Handy–Bessis bounds for the well 0.25x⁸ − x⁵ + 5x⁴

A particle on the whole line has H = p² + V, with V = 0.25x⁸ − x⁵ + 5x⁴ and ħ = 2m = 1. Bound the lowest level, E₀.

Bounds, including derived ones, are rounded outwards (lower ones down, upper ones up). Widths come from the printed numbers.

The lowest state has no node, so μₜ = ∫xᵗψ dx are the moments of a positive measure. For a test function h, (H − E)h = R with
  R = −h″ + (0.25x⁸ − x⁵ + 5x⁴ − E)h.
At E = E₀, ∫Rψ dx = 0. Taking h = xᵗ gives
  0.25μₜ₊₈ − μₜ₊₅ + 5μₜ₊₄ − Eμₜ − t(t − 1)μₜ₋₂ = 0
With μ₀ = 1, in terms of E, μ₁, μ₂, μ₃, μ₄, μ₅, μ₆ and μ₇,
  μ₈ = 4E − 20μ₄ + 4μ₅
  μ₉ = 4Eμ₁ − 20μ₅ + 4μ₆
  μ₁₀ = 8 + 4Eμ₂ − 20μ₆ + 4μ₇
  μ₁₁ = 16E + 24μ₁ + 4Eμ₃ − 80μ₄ + 16μ₅ − 20μ₇

Their Hankel matrix must be positive. For instance,
  μ₆μ₈ − μ₇² = 4Eμ₆ − 20μ₄μ₆ + 4μ₅μ₆ − μ₇² ≥ 0
  μ₈μ₁₀ − μ₉² = 32E + 16E²μ₂ − 160μ₄ + 32μ₅ − 80Eμ₆ + 16Eμ₇ − 16E²μ₁² + 160Eμ₁μ₅ − 32Eμ₁μ₆ − 80Eμ₂μ₄ + 16Eμ₂μ₅ + 400μ₄μ₆ − 80μ₄μ₇ − 400μ₅² + 80μ₅μ₆ + 16μ₅μ₇ − 16μ₆² ≥ 0
Where that fails, some h has R > 0, which the integral above forbids at E₀. At E = 1.5,
  h = x⁴ − 4x² + 0.1x + 4.9
  h″ = 12x² − 8
  R = 0.25x¹² − x¹⁰ − 0.975x⁹ + 6.225x⁸ + 4x⁷ − 20.1x⁶ − 4.4x⁵ + 23x⁴ − 6x² − 0.15x + 0.65
R is positive, with minimum 0.087 at x ≈ 0.444. As h > 0 too, the local energy E + R/h exceeds E, and E₀ > 1.5 (Barta).
At E = 2.1,
  h = x⁶ − 9x⁴ + 0.6x³ + 27x² − 2x − 26
  h″ = 30x⁴ − 108x² + 3.6x + 54
  R = 0.25x¹⁴ − 2.25x¹² − 0.85x¹¹ + 11.75x¹⁰ + 8.5x⁹ − 52.1x⁸ − 24x⁷ + 134.9x⁶ + 16x⁵ − 141.1x⁴ − 1.26x³ + 51.3x² + 0.6x + 0.6
R is positive, with minimum 0.60 at x ≈ −0.00585. Here h changes sign at x ≈ −1.30 and 1.56. Kept only where h < 0, so that hR < 0, the test function is a trial state of energy below E, so E₀ < 2.1.
The table has the best bounds found as more moments are used, each with an exactly checked h. Diagonalization guides the search for E. The interval's width is relative to the first excitation energy, E₁ − E₀ ≈ 4.75.

moments up to | matrix size | E₀ | width | seconds
x⁸ | 5 | ≥ −0.1 | — | 0.02
x¹⁰ | 6 | ≥ −0.1 | — | 0.03
x¹² | 7 | ≥ 1.58 | — | 0.03
x¹⁴ | 8 | [1.59, 2.03] | 0.093 | 0.05
x¹⁶ | 9 | [1.62, 1.96] | 0.072 | 0.05
x²⁰ | 11 | [1.794, 1.841] | 0.0099 | 0.06
x²⁴ | 13 | [1.8276, 1.8301] | 5.3×10⁻⁴ | 0.1
x²⁸ | 15 | [1.82835, 1.82879] | 9.3×10⁻⁵ | 0.2
x³² | 17 | [1.828548, 1.8285579] | 2.1×10⁻⁶ | 0.3
x⁴⁰ | 21 | [1.82855359, 1.82855370] | 2.3×10⁻⁸ | 0.5

Any positive factor may multiply both the measure and the test function, which changes the recursion. With moments up to x¹⁴, and factors scaled to the diagonalized state's size:

factor | E₀ | width
exp(−0.5x²) | [1.72, 2.19] | 0.099
exp(−x²) | [1.789, 1.95] | 0.034
exp(−3x²) | [1.1, 2.27] | 0.25
exp(−0.4x⁴) | [1.2, 1.93] | 0.15
exp(−x⁴) | ≤ 2.4 | —
exp(−3x⁴) | ≤ 2.9 | —

With the factor exp(−x²),
  R = −h″ + 4xh′ + (0.25x⁸ − x⁵ + 5x⁴ − 4x² + 2 − E)h
  0.25μₜ₊₈ − μₜ₊₅ + 5μₜ₊₄ − 4μₜ₊₂ + [2(2t + 1) − E]μₜ − t(t − 1)μₜ₋₂ = 0
At E = 1.77,
  h = x⁶ − 0.3x⁵ − 5x⁴ + x³ + 1.8x² + 0.8x + 17
  h′ = 6x⁵ − 1.5x⁴ − 20x³ + 3x² + 3.6x + 0.8
  h″ = 30x⁴ − 6x³ − 60x² + 6x + 3.6
  R = 0.25x¹⁴ − 0.075x¹³ − 1.25x¹² − 0.75x¹¹ + 5.75x¹⁰ + 3.7x⁹ − 25.75x⁸ + 4.4x⁷ + 52.43x⁶ − 23.069x⁵ − 33.35x⁴ + 15.03x³ + 6.814x² − 2.616x + 0.31
R is positive, with minimum 0.10 at x ≈ 0.152. Also h > 0, so E₀ > 1.77.
At E = 1.88,
  h = x⁸ − 20x⁶ + 140x⁴ − 26x³ − 30x² − 35x − 460
  h′ = 8x⁷ − 120x⁵ + 560x³ − 78x² − 60x − 35
  h″ = 56x⁶ − 600x⁴ + 1680x² − 156x − 60
  R = 0.25x¹⁶ − 5x¹⁴ − x¹³ + 40x¹² + 13.5x¹¹ − 111.5x¹⁰ − 148.75x⁹ + 723.12x⁸ − 100x⁷ − 1213.4x⁶ + 389x⁵ + 676.8x⁴ − 175.12x³ − 83.6x² + 11.8x + 4.8
R is positive, with minimum 1.2 at x ≈ 0.357. Here h changes sign at x ≈ −1.40 and 1.68, so E₀ < 1.88.

moments up to | E₀ with this factor | width | seconds
x⁸ | ≥ 1.0 | — | 0.02
x¹⁰ | [1.3, 2.7] | 0.29 | 0.02
x¹² | [1.3, 1.96] | 0.14 | 0.03
x¹⁴ | [1.789, 1.95] | 0.034 | 0.05
x¹⁶ | [1.815, 1.868] | 0.011 | 0.05
x²⁰ | [1.8260, 1.8299] | 8.2×10⁻⁴ | 0.09
x²⁴ | [1.82843, 1.82871] | 5.9×10⁻⁵ | 0.1
x²⁸ | [1.828547, 1.828563] | 3.4×10⁻⁶ | 0.2
x³² | [1.8285527, 1.82855410] | 2.9×10⁻⁷ | 0.2

Together, these bounds put E₀ in [1.82855359, 1.82855370]. E₀ is concave in the coefficient of x⁸ in V, with slope ⟨x⁸⟩. The same method gives E₀ ≥ 1.8165939 at 0.15 and E₀ ≥ 1.8397505 at 0.35. The chords to E₀ ≤ 1.82855370 at 0.25 put ⟨x⁸⟩ in [0.1119, 0.1196], and diagonalization gives 0.1155.

Perturbation theory about the oscillator 4x², whose lowest state is exp(−x²), multiplies that state by 1 + h₁ + h₂ + …, with
  h₁ = (3840x − 615x² + 2560x³ − 10650x⁴ + 1536x⁵ − 560x⁶ − 240x⁸)/30720
Its partial sums, of the terms as rounded, compare with the best bounds on E₀ as follows.

order | energy term | sum | (sum − nearer bound)/(E₁ − E₀)
0 and 1 | 2089/1024 ≈ 2.040 | 2.040 | 0.045
2 | ≈ −0.948 | 1.092 | −0.16
3 | ≈ 6.418 | 7.510 | 1.2
4 | ≈ −91.463 | −83.953 | −18

Let E* be the lowest level for V = 0.25x⁸ − 0.5x⁵ + 5x⁴. With test functions exp(−x²) h,
  R = −h″ + 4xh′ + (0.25x⁸ − 0.5x⁵ + 5x⁴ − 4x² + 2 − E)h
  0.25μₜ₊₈ − 0.5μₜ₊₅ + 5μₜ₊₄ − 4μₜ₊₂ + [2(2t + 1) − E]μₜ − t(t − 1)μₜ₋₂ = 0
  μ₈ = −8 + 4E + 16μ₂ − 20μ₄ + 2μ₅
  μ₉ = −24μ₁ + 4Eμ₁ + 16μ₃ − 20μ₅ + 2μ₆
  μ₁₀ = 8 − 40μ₂ + 4Eμ₂ + 16μ₄ − 20μ₆ + 2μ₇
At E = 1.79,
  h = x⁶ − 0.1x⁵ − 5x⁴ + 0.3x³ + 1.7x² + 0.5x + 16.4
  h′ = 6x⁵ − 0.5x⁴ − 20x³ + 0.9x² + 3.4x + 0.5
  h″ = 30x⁴ − 2x³ − 60x² + 1.8x + 3.4
  R = 0.25x¹⁴ − 0.025x¹³ − 1.25x¹² − 0.425x¹¹ + 5.475x¹⁰ + 2.125x⁹ − 25.05x⁸ + 1.05x⁷ + 52.46x⁶ − 8.921x⁵ − 35.85x⁴ + 3.663x³ + 8.357x² + 0.305x + 0.044
R is positive, with minimum 0.041 at x ≈ −0.0185. Also h > 0, so E* > 1.79.
At E = 2,
  h = x⁴ − 0.1x³ − 0.04x² − 0.1x − 3.4
  h′ = 4x³ − 0.3x² − 0.08x − 0.1
  h″ = 12x² − 0.6x − 0.08
  R = 0.25x¹² − 0.025x¹¹ − 0.01x¹⁰ − 0.525x⁹ + 4.2x⁸ − 0.48x⁷ − 4.15x⁶ + 1.6x⁵ − 0.84x⁴ − 0.8x³ + 1.28x² + 0.2x + 0.08
R is positive, with minimum 0.069 at x ≈ −0.840. Here h changes sign at x ≈ −1.33 and 1.41, so E* < 2.
Moments up to x³² put E* in [1.8382371, 1.83823827], and E* − E₀ in [0.00968340, 0.00968468].